The best order of 7 unequal ions on a ring

7 classical particles move on a circle of radius 1: 2 of kind A (charge q = 2), 1 of kind B (charge q = 4), 2 of kind C (charge q = 6) and 2 of kind D (charge q = 9). A pair at chord distance r adds qq′/r. Find the order in the ground state, and enclose its energy E₀.

Bounds, including the cost of other orders, are rounded outwards (lower ones down, upper ones up), and the closest rival's energy down and its slack up. Percentages come from the printed bounds.

Clusters first. Each pair is best off diametrically opposite, which gives AA 1 × 2, AB 2 × 4, AC 4 × 6, AD 4 × 9, BC 2 × 12, BD 2 × 18, CC 1 × 18, CD 4 × 27, DD 1 × 40.5. So E₀ ≥ 296.5. The sum of a triple's three such pair energies has the minimum (certified as below) AAB 11.437 (×1), AAC 15.816 (×2), AAD 22.265 (×2), ABC 24.912 (×4), ABD 34.671 (×4), ACC 33.750 (×2), ACD 46.755 (×8), ADD 64.564 (×2), BCC 48.317 (×1), BCD 65.133 (×4), BDD 87.046 (×1), CCD 82.851 (×2), CDD 108.713 (×2). Each pair lies in 5 triples, and dividing the total by 5 gives E₀ ≥ 335.12. The 35 clusters of 4, divided by 10, give 365.93. The 21 clusters of 5, divided by 10, give 392.16.

In a fixed cyclic order a pair's angle θ stays between 0 and 2π, and with r = 2 sin(θ/2) its energy has a second derivative of at least (1/8)qq′. Under shifts δ with Σqδ = 0, the pairs' Taylor terms ½ × (1/8)qq′(δ − δ′)² add up to (19/8)Σqδ², as Σq = 38. So trial angles with net torques G (per radian) bound their whole order by E ≥ E_trial − Σ (2/19)G²/q. Take ACCBDAD at 0, 42.1, 99.4, 150.2, 209.4, 260, 310.5 degrees. For each later particle, a row gives the distance, the pair energy and the torque on that particle, each calculated from the angles.
A₁ | 0.718, 16.704599, 21.7019 | 1.525, 7.867116, 3.3359 | 1.933, 4.139175, 0.5507 | 1.935, 9.304559, −1.2205 | 1.532, 2.610815, −1.0954 | 0.837, 21.497171, −23.3155
C₂ | 0.959, 37.542403, 34.3574 | 1.619, 14.823423, 5.375 | 1.988, 27.166673, 1.5116 | 1.892, 6.34382, −1.0891 | 1.434, 37.661599, −18.3122
C₃ | 0.858, 27.976258, 29.4589 | 1.638, 32.960914, 11.5397 | 1.971, 6.087023, 0.5202 | 1.927, 28.025833, −3.8993
B₄ | 0.988, 36.441535, 32.0744 | 1.636, 4.889081, 1.7181 | 1.971, 18.269308, 1.586
D₅ | 0.855, 21.059634, 22.276 | 1.544, 52.448953, 21.5794
A₆ | 0.853, 21.098592, 22.3677
particle | G | slack
A₁ | 0.0429 | 9.7×10⁻⁵
C₂ | −0.1408 | 0.00035
C₃ | 0.0738 | 9.6×10⁻⁵
B₄ | 0.0061 | 9.8×10⁻⁷
D₅ | 0.0498 | 2.9×10⁻⁵
A₆ | −0.0379 | 7.6×10⁻⁵
D₇ | 0.0061 | 4.4×10⁻⁷
The rows' pair energies sum to 62.123435 + 123.537918 + 95.050028 + 59.599924 + 73.508587 + 21.098592. The minimum for ACCBDAD is therefore in [434.91783, 434.91849].

trial for ACCBDAD | lower | upper | gap/E₀
equal spacing | 418 | 438 | 4.6%
equilibrium rounded to 5° | 433.3 | 435.1 | 0.41%
equilibrium rounded to 1° | 434.82 | 434.93 | 0.025%
equilibrium rounded to 0.1° | 434.91783 | 434.91849 | 0.00015%
Measured from the final upper bound, the cluster bounds leave 32%, 23%, 16% and 9.8%.

The closest rival, ACCADBD, taken at 0, 42.1, 99.3, 141.4, 190.9, 250.7, 310.5, has the torques 0.069, −0.149, 0.149, −0.069, 0.075, 0, −0.075, so it can't go below its energy less its slack, 434.9954 − 0.0015 = 434.9939. Certifying all 48 orders (up to rotation and reflection) at their equilibria, in interval arithmetic, took 0.09 s. The table has the lowest 14 and the highest two.
rank | order | spacings, each to the nearest degree | E, at least
1 | ACCBDAD | 42, 57, 51, 59, 51, 51, 50 | 434.91841
2 | ACCADBD | 42, 57, 42, 50, 60, 60, 50 | 434.9953
3 | ACBDACD | 42, 51, 59, 50, 42, 67, 50 | 435.092
4 | ACADBCD | 42, 42, 49, 59, 51, 67, 50 | 435.101
5 | ACBDCAD | 42, 51, 59, 67, 42, 50, 49 | 435.101
6 | ACBCDAD | 42, 50, 51, 67, 51, 51, 49 | 435.103
7 | ACBDADC | 41, 50, 59, 51, 51, 67, 41 | 435.235
8 | ABDACCD | 36, 59, 49, 42, 58, 67, 49 | 435.245
9 | ABDCCAD | 36, 59, 67, 58, 42, 49, 49 | 435.257
10 | ABCCDAD | 35, 50, 58, 67, 51, 50, 49 | 435.301
11 | ACACDBD | 42, 41, 41, 67, 60, 60, 49 | 435.320
12 | AADBCCD | 28, 49, 59, 51, 58, 67, 49 | 435.410
13 | ABCDACD | 35, 50, 67, 50, 42, 67, 49 | 435.422
14 | ABCDCAD | 35, 50, 67, 67, 42, 49, 49 | 435.451
47 | AABDDCC | 26, 34, 58, 77, 67, 57, 40 | 436.93
48 | AABCDDC | 26, 34, 49, 67, 77, 67, 40 | 437.17
The first equilibrium's energy is at most 434.91842. So 434.91841 ≤ E₀ ≤ 434.91842, and the ground state is ACCBDAD. Any inequivalent order costs at least 0.076 more, about 0.017% of E₀.